A donor off centre in a square quantum well in a magnetic field

An electron between hard walls at z = 0 and 0.25 has H = ½(p + A)² − 1/r, with r measured from z = 0.09375 on the axis, and A = 2.5(−y, x), in effective atomic units. In the continuum, enclose E, the lowest level with L_z = 0, measured from 8π² + 2.5.

Bounds are rounded outwards (lower ones down, upper ones up), with the costs Δ rounded down, and θ and the lowest K up. Percentages come from the printed bounds, and the one after “at most” is rounded up.

With ρ the distance in the plane, 1/r ≤ 1/ρ, and dropping the diamagnetic term gives the two-dimensional level n = 1/2, E ≥ −2 − 2.5, the last term being B(L_z − 1)/2.

Subband n is sin(nπz/0.25). The next six subbands, 2, 3, 4, 5, 6 and 7, cost 3, 8, 15, 24, 35 and 48 times 8π² more than the lowest, or at least Δ = 236, 631, 1184, 1894, 2763 and 3789. Hydrogen's ground state and the diamagnetic inequality give ⟨1/r⟩ ≤ √(2⟨K⟩) for the whole kinetic energy K. The ratio of that bound to K's excess over the threshold falls as K grows. So in the higher subbands it is greatest at their lowest K, about 319, where it's √638/236 ≤ θ = 0.11. So 0.89Δ is left after the attraction. Let V(ρ) be the elements of 1/r from the lowest subband, with V₁ the diagonal one. Keeping that subband alone, the planar well of depth V₁ bounds E from above. Completing a square with each higher subband's remaining cost gives the deeper well W = V₁ + ΣV²/(0.89Δ), which bounds it from below. The table shows three of the V. Its W sums five, unrounded, and charges the rest of the variance to the sixth Δ.
ρ | 1/ρ | V₁ | V to 2 | V to 3 | V to 4 | variance of 1/r | W | 1.02/ρ − 0.36 + 3.125ρ²
0.01 | 100 | 34.9 | 15 | −9.1 | −14 | 670 | 36.3 | 102
0.02 | 50.0 | 25.9 | 8.8 | −5.6 | −6.7 | 170 | 26.3 | 50.6
0.03 | 33.3 | 20.9 | 5.8 | −3.9 | −3.6 | 64 | 21.1 | 33.6
0.05 | 20.0 | 15.2 | 2.9 | −2.1 | −1.2 | 14 | 15.2 | 20.0
0.08 | 12.5 | 10.8 | 1.3 | −0.95 | −0.32 | 2.6 | 10.8 | 12.4
0.1 | 10.0 | 8.97 | 0.80 | −0.61 | −0.14 | 1.0 | 8.98 | 9.87
0.2 | 5.00 | 4.83 | 0.15 | −0.12 | −0.0016 | 0.036 | 4.83 | 4.87
0.4 | 2.50 | 2.48 | 0.021 | −0.017 | 0.0011 | 7.5e-4 | 2.48 | 2.69
0.6 | 1.67 | 1.66 | 0.0064 | −0.0053 | 4.3e-4 | 7.0e-5 | 1.66 | 2.47
1 | 1.00 | 0.998 | 0.0014 | −0.0012 | 1.1e-4 | 3.4e-6 | 0.998 | 3.79
The last column is proved to exceed W, so E ≥ −2.5 + 0.36 − 1.02²/(2·0.5²) ≥ −4.23. The mean squared separation along z is 0.0625·(19/192 − 0.5/π²) ≈ 0.00302, so far out V₁ ≈ 1/ρ − 0.00151/ρ³.

Fine staircases put V₁'s level between −3.1326 and −3.1275, so E ≤ −3.1275. All the V² add up to the variance of 1/r in the lowest subband, so W's sum can stop after a few terms, with the remainder charged to the next Δ:
terms | next Δ | lower | gap/binding | seconds
0 | 236 | −3.1475 | 0.64% | 0.4
1 | 631 | −3.1412 | 0.44% | 0.4
2 | 1184 | −3.1399 | 0.40% | 0.4
3 | 1894 | −3.1395 | 0.38% | 0.4
5 | 3789 | −3.1393 | 0.38% | 0.4
So one subband misses at most 0.38% of the binding energy, which is taken at the upper bound. The staircases' own error is 43% of the last gap.

The one-subband state has ⟨ρ⟩ ≈ 0.412 and ⟨V₁⟩ ≈ 3.72, and ⟨V²⟩/Δ is 1.0/236 ≈ 0.0042 for 2, 0.43/631 ≈ 6.8e-4 for 3, 0.67/1184 ≈ 5.7e-4 for 4, 0.042/1894 ≈ 2.2e-5 for 5 and 0.16/2763 ≈ 5.8e-5 for 6 (uncertified).

Moving the donor (at the centre only odd n couple):
its z | θ | lower | upper | gap/binding
0.125 | 0.06 | −3.20967 | −3.20115 | 0.27%
0.09375 | 0.11 | −3.1393 | −3.1275 | 0.38%
0.0625 | 0.11 | −2.9568 | −2.9442 | 0.43%
0.03125 | 0.11 | −2.73495 | −2.72670 | 0.30%
0 | 0.11 | −2.53445 | −2.52925 | 0.21%
−0.0625 | 0.11 | −2.22489 | −2.22138 | 0.16%